Bose–Hubbard model on the sodalite net at fixed chemical potential: moment bootstrap

Each site of the infinite sodalite net (the corners and edges of space-filling truncated octahedra) holds any number of bosons, n = b†b. A site has 4 neighbours.
H = −Σ_⟨ij⟩ (b_i†b_j + h.c.) + 4 Σ n_i(n_i − 1) − 7 Σ n_i.
Bound e, the lowest energy per site over all particle numbers.

Bounds and proved ranges are rounded outwards (lower ends down, upper ends up). Gaps come from the rounded bounds.

For a first lower bound, dropping (b_i − b_j)†(b_i − b_j) ≥ 0 from every bond leaves 4n(n − 1) − 11n on each site. For n = 0, 1, 2, … this convex function starts 0, −11, −14, −9, 4, so e ≥ −14.

Trial states give the upper bounds −10.399 from a mean-field product with ⟨n⟩ = 1.70 and |⟨b⟩| = 1.18; −10.469 from a product of clusters of 4 sites.

The bootstrap works with the moments of a large periodic lattice's ground state, which stays a ground state when averaged over the space group, complex conjugation and the global phase. Let 1 be a neighbour of site 0, and average over the choices. Then
e = −7⟨n⟩ + 4⟨b†²b²⟩ − 4⟨b₀†b₁⟩.
Minimizing this under constraints that the ground state obeys gives a lower bound. For any operators O, the matrix ⟨O†O′⟩ is positive (positivity), and ⟨[H, O]⟩ = 0 (stationarity). As no O can lower the energy, the matrix G(O, O′) = ½⟨O†[H, O′] + O′†[H, O]⟩ is positive too (stability). For example,
G(b, b) = 7⟨n⟩ − 8⟨b†²b²⟩ + 4⟨b₀†b₁⟩
G(b†, b†) = −7 + 9⟨n⟩ + 8⟨b†²b²⟩ − 4⟨b₀†b₁⟩
G(n, n) = 4⟨b₀†b₁⟩
G(b², b²) = 6⟨b†²b²⟩ − 16⟨b†³b³⟩ + 8⟨b₀†²b₀b₁⟩
G(b†b², b†b²) = −⟨b†²b²⟩ − 17⟨b†³b³⟩ − 8⟨b†⁴b⁴⟩ + 8⟨b₀†²b₀b₁⟩ + 4⟨b₀†³b₀²b₁⟩
G(b†², b†²) = −12 + 72⟨n⟩ + 90⟨b†²b²⟩ + 16⟨b†³b³⟩ − 16⟨b₀†b₁⟩ − 8⟨b₀†²b₀b₁⟩
G(b, b†b²) = −⟨b†²b²⟩ − 8⟨b†³b³⟩ + 4⟨b₀†²b₀b₁⟩

The first rung is positivity for the operators 1, b₀², b₀³, and b, b† and n on site 0 and its 4 neighbours. Later rungs add stationarity and stability, which grow with the moments in use, and these groups of operators with their adjoints (not counting any that the first rung has):
hops (8 operators): b_i†b_j, n_j on bonds at site 0
far (20 operators): b within two steps
two-step (32 operators): b_i†b_k for two-step paths that contain site 0
cubics (42 operators): b_i, n_i b_i, n_i b_j, b_i†b_j² on the hops' bonds
pairs (17 operators): b_i², b_i b_j there
quartics (25 operators): b_i†²b_i², b_i†²b_i b_j, n_i n_j there
integers: ⟨O†(n₀ − m)(n₀ − m − 1)O′⟩ is positive, for m = 0…3 and O of degree 2 or less
Each dual certificate is checked in interval arithmetic. Its residual is controlled by a priori bounds ⟨b†ᵏbᵏ⟩ ≤ 2.4, 3.3, 3.4, 2.9, … for k = 1, 2, …, which follow from G(bᵏ, bᵏ) ≥ 0.

Each row keeps the earlier constraints. Where there was a choice, the first column shows the gap that each candidate would leave, and the best was taken. Gaps to −10.469 are relative to the size of the best trial state's hopping energy, which is 5.57.
gap if added | added | moments | largest matrix | e ≥ | gap | seconds (other candidates excluded)
– | first rung | 9 | 6 | −14.063 | 65% | 0.02
– | stationarity and stability | 15 | 6 | −14.063 | 65% | 0.03
hops 15%, far 65%, two-step 34%, cubics 22%, pairs 65%, quartics 47%, integers 63% | hops | 54 | 14 | −11.299 | 15% | 0.06
far 15%, two-step 11%, cubics 10%, pairs 11%, quartics 8.9%, integers 15% | quartics | 129 | 39 | −10.966 | 8.9% | 0.1
far 8.9%, two-step 6.3%, cubics 8.1%, pairs 8.9%, integers 8.6% | two-step | 284 | 71 | −10.820 | 6.3% | 0.4
far 6.1%, cubics 5.7%, pairs 6.3%, integers 6.2% | cubics | 414 | 71 | −10.786 | 5.7% | 0.8
far 4.9%, pairs 5.7%, integers 5.5% | far | 507 | 71 | −10.741 | 4.9% | 2
pairs 4.9%, integers 4.8% | integers | 519 | 71 | −10.735 | 4.8% | 2
– | pairs | 519 | 71 | −10.735 | 4.8% | 2
The last rung has 55 stationarity equations. Its gap is 10%* without quartics, 8.8% without stability, 6.1% without hops, 6.0% without cubics, 5.9% without two-step, 5.5% without far, 5.0% without stationarity, 4.9% without integers and still 4.8% without pairs. An asterisk means that the solver stalled short of the optimum, and the entry is the best that was certified with those constraints or some of them.

Some optimal moments of the first and last rungs follow. They are uncertified, and quantities at an optimum use their unrounded values. Extremizing a moment on the last rung, with the energy held below the best trial state's, proves a range for it. A dash marks a first-rung moment that isn't in e.
moment | first rung | last rung | proved range
⟨n⟩ | 1.88 | 1.72 | 1.59 to 1.84
⟨b†²b²⟩ | 1.64 | 1.75 | 1.43 to 2.05
⟨b₀†b₁⟩ | 1.88 | 1.42 | 1.24 to 1.52
⟨n₀n₁⟩ | – | 2.87 | 2.45 to 3.28
⟨b†³b³⟩ | – | 0.83 | 0.53 to 1.08
At the last optimum, G(b, b†b²)² ≤ G(b, b) G(b†b², b†b²) reads 0.723² ≤ 3.73 × 2.84. The density is strictly between 1 and 2, which excludes a Mott insulator of integer filling. In all, −10.735 ≤ e ≤ −10.469. Fitted to the last rung's moments, the operator A ≈ b₀ + 0.83n₀b₀ − 0.55 Σ_j b_j + 0.1n₀ Σ_j b_j − 0.11 Σ_j n_j b_j has ⟨A†A⟩ = 0.019 before rounding, against 1.7 for its first term alone, so its square is a nearly tight constraint.

With stationarity, stability, hops, quartics and two-step added, at other chemical potentials:
coefficient of Σ n | e ≥ | trial state's e | ⟨n⟩
−3 | −4.98 | −4.69 | 0.91 to 1.35
−5 | −7.64 | −7.31 | 1.18 to 1.62
−9 | −14.53 | −14.14 | 1.72 to 2.14
−11 | −18.76 | −18.34 | 1.98 to 2.39